The hyperfine ground state of a donor with 15 nuclei

A spin 1/2, S₁, has H = Σ A S₁·I (model values, MHz) with 1 × ⁷⁵As (I = 3/2, A = 50), 2 × ²⁹Si (I = 1/2, A = 15), 2 × ²⁹Si (I = 1/2, A = 10), 4 × ²⁹Si (I = 1/2, A = 4) and 6 × ²⁹Si (I = 1/2, A = 1). Bound the lowest energy E₀.

Bounds are rounded outwards (lower ones down, upper ones up), term by term in the sums for δ. Errors come from the printed bounds.

E₀ is at least the sum of the minima of H's parts, and for spins a ≤ b a dot product lies between −a(b+1) and ab. Nucleus by nucleus, E₀ ≥ −50×(1/2)×(3/2 + 1) − 2×15×(1/2)×(1/2 + 1) − 2×10×(1/2)×(1/2 + 1) − 4×4×(1/2)×(1/2 + 1) − 6×1×(1/2)×(1/2 + 1) = −116.5.

Call the groups' total spins S₂ to S₆. A star of bonds has no sign problem, so by Perron–Frobenius the ground state has each at its largest size, K = 3/2 for S₂, 2×1/2 = 1 for S₃, 2×1/2 = 1 for S₄, 4×1/2 = 2 for S₅ and 6×1/2 = 3 for S₆. Lieb–Mattis gives its total spin, S = |3/2 + 1 + 1 + 2 + 3 − 1/2| = 8. The collinear state gives E₀ ≤ −(1/2)×(50×3/2 + 15×1 + 10×1 + 4×2 + 1×3) = −55.5, and group by group E₀ ≥ −50×(1/2)×(3/2 + 1) − 15×(1/2)×(1 + 1) − 10×(1/2)×(1 + 1) − 4×(1/2)×(2 + 1) − 1×(1/2)×(3 + 1) = −95.5.

Slice the couplings into nested layers, each with one coupling to a sum of spins S(…):
  35 S₁·S₂ ≥ −35×(1/2)×(3/2 + 1) = −43.75
  5 S₁·S(2,3) ≥ −5×(1/2)×(5/2 + 1) = −8.75
  6 S₁·S(2,3,4) ≥ −6×(1/2)×(7/2 + 1) = −13.5
  3 S₁·S(2,3,4,5) ≥ −3×(1/2)×(11/2 + 1) = −9.75
  S₁·S(2…6) ≥ −1×(1/2)×(17/2 + 1) = −4.75
So E₀ ≥ −80.5.

For spin 1/2 and A > 0 the ground state has every group up and the central spin down, mixed with single flip-flops. Its energy is −ΣAK/2 − δ, where the secular equation reads δ = Σ A²K/(2ΣAK + 2δ − A). Here 2ΣAK = 222 and A²K = 50²×3/2 = 3750, 15²×1 = 225, 10²×1 = 100, 4²×2 = 32, 1²×3 = 3. The right side falls with δ, so upper and lower bounds alternate, starting from half the largest A:
  δ ≤ 25 gives δ ≥ 3750/222 + 225/257 + 100/262 + 32/268 + 3/271 ≥ 16.89 + 0.87 + 0.38 + 0.11 + 0.01 = 18.26
  δ ≥ 18.26 gives δ ≤ 3750/208.52 + 225/243.52 + 100/248.52 + 32/254.52 + 3/257.52 ≤ 17.99 + 0.93 + 0.41 + 0.13 + 0.02 = 19.48
  δ ≤ 19.48 gives δ ≥ 3750/210.96 + 225/245.96 + 100/250.96 + 32/256.96 + 3/259.96 ≥ 17.775 + 0.914 + 0.398 + 0.124 + 0.011 = 19.222
  δ ≥ 19.222 gives δ ≤ 3750/210.444 + 225/245.444 + 100/250.444 + 32/256.444 + 3/259.444 ≤ 17.82 + 0.917 + 0.4 + 0.125 + 0.012 = 19.274
So E₀ ≥ −(222/4 + 19.274) = −74.774, and E₀ ≤ −74.722.

From above, couple spins of sizes a and b to c (a ⊗ b → c), step by step. In a coupled state Sᵢ acts as gᵢS(X) (projection theorem), with g = 1 at first. Joining X to Y adds the energy G times the product S(X)·S(Y), where G = Σ A gᵢgⱼ over the bonds between them:
  Align S(3,4,5,6) to 7: g = 1/7 for spin 1, 2/7 for spin 2 and 3/7 for spin 3.
  S₁ with S₂, 1/2 ⊗ 3/2 → 1: product (2 − 0.75 − 3.75)/2 = −1.25, G = 50, energy −62.5; g scales by (0.75 − 1.25)/2 = −1/4 and 5/4.
  S(1,2) with S(3,4,5,6), 1 ⊗ 7 → 8: product (72 − 2 − 56)/2 = 7, G = 15×(−1/4)×(1/7) + 10×(−1/4)×(1/7) + 4×(−1/4)×(2/7) + 1×(−1/4)×(3/7) = −9/7, energy −9.
So E₀ ≤ −62.5 − 9 = −71.5, with S = 8.

Diagonalizing 6 states certifies −74.7642 ≤ E₀ ≤ −74.7641 MHz. Measured from the upper end, and relative to the 19.2641 that it gains below the collinear state, the errors are 217% for nuclei, 108% for groups, 30% for layers, 0.051% for δ's lower bound on E₀ and 17% for the coupled state. At total Sᶻ = 8, ⟨Sᶻ⟩ ≈ −0.347 for S₁, 1.357 for S₂, 0.994 for S₃, 0.997 for S₄, 1.999 for S₅ and 3.000 for S₆.